Thermal magnetization of the spin-½ transverse-field Ising antiferromagnet on the star (3.12.12) lattice at T = 3

The infinite star (3.12.12) lattice has sites A to F in each cell (x,y). The bonds are A–B, A–C, A–F(0,−1), B–C, B–E(−1,0), C–D, D–E, D–F, E–F and their translates, where a bare letter means cell 0. Each site has Pauli matrices X, Y, Z, and H is the sum of XᵢXⱼ over bonds and −2 Zᵢ over sites. Bound ⟨Z₁⟩, where spin 1 is on A, in any equilibrium state at temperature T = 3 that has all of H's symmetries.

Bounds are rounded outwards (lower ones down, upper ones up), unless marked "about". Gaps come from the printed numbers.

In equilibrium no local operator a can lower the free energy, which gives the energy–entropy balance ⟨a†[H,a]⟩/T ≥ ⟨a†a⟩ ln(⟨a†a⟩/⟨aa†⟩). The right side is convex, and so at least its tangent (1 + t)⟨a†a⟩ − c⟨aa†⟩ whenever c ≥ eᵗ.

Number the nearby sites 2 = B, 3 = C, 4 = F(0,−1), 5 = E(−1,0). Then [H, X₁] = −4iY₁ and [H, Z₁] = −2iY₁X₂ − 2iY₁X₃ − 2iY₁X₄, and so on. Symmetry, with complex conjugation, reduces the averages needed below to m₁ = ⟨Z₁⟩, m₂ = ⟨X₁X₂⟩ and m₃ = ⟨X₁X₄⟩. Each inequality is scaled to whole numbers.

For a lower bound:
a = X₂ + iY₂ has ⟨a†a⟩ = 2 − 2m₁, ⟨aa†⟩ = 2 + 2m₁ and ⟨a†[H,a]⟩ = −8 + 8m₁ − 4m₂ − 2m₃, and with t = −1/2, c = 5/8 gives −29 + 59m₁ − 16m₂ − 8m₃ ≥ 0.
The positive operator (1 + X₂X₃)(1 + X₁X₃) gives 1 + 3m₂ ≥ 0.
Added with weights 1, 5, these make −24 + 59m₁ − m₂ − 8m₃ ≥ 0. As no m exceeds 1 in size, m₁ ≥ 15/59, about 0.254.

For an upper bound:
a = X₂ − iY₂ has ⟨a†a⟩ = 2 + 2m₁, ⟨aa†⟩ = 2 − 2m₁ and ⟨a†[H,a]⟩ = 8 + 8m₁ − 4m₂ − 2m₃, and with t = 3/2, c = 9/2 gives 10 − 17m₁ − 2m₂ − m₃ ≥ 0.
The positive operator (1 + X₂X₃)(1 + X₁X₃) gives 1 + 3m₂ ≥ 0.
Added with weights 3, 2, these make 32 − 51m₁ − 3m₃ ≥ 0. As no m exceeds 1 in size, m₁ ≤ 35/51, about 0.686.

Imposing this for every a on k connected sites, at 12 equally spaced t up to ±2.2, with stationarity and positive density matrices on k + 1 sites, is a semidefinite program. Gaps are relative to the last interval's midpoint, 0.535.
k | shapes of k sites | unknown averages | m₁ ≥ | m₁ ≤ | gap | time
1 | 1 | 7 | 0.258 | 0.699 | 82% | 0.05 s
2 | 2 | 20 | 0.442 | 0.610 | 31% | 0.2 s
3 | 2 | 115 | 0.478 | 0.591 | 21% | 2 s

At k = 3, the range is [−0.908, 0.942] without the balance inequalities, [0.478, 0.942] with only the negative t, [0.326, 0.591] with only the positive t, and [0.472, 0.609] with four t up to ±1.8. Leaving out stationarity gives [0.459, 0.596]. At other temperatures, with the t spaced to suit, it is [0.158, 0.170] at T = 12, [0.292, 0.333] at T = 6, [0.671, 0.844] at T = 3/2 and [0.792, 0.932] at T = 3/4.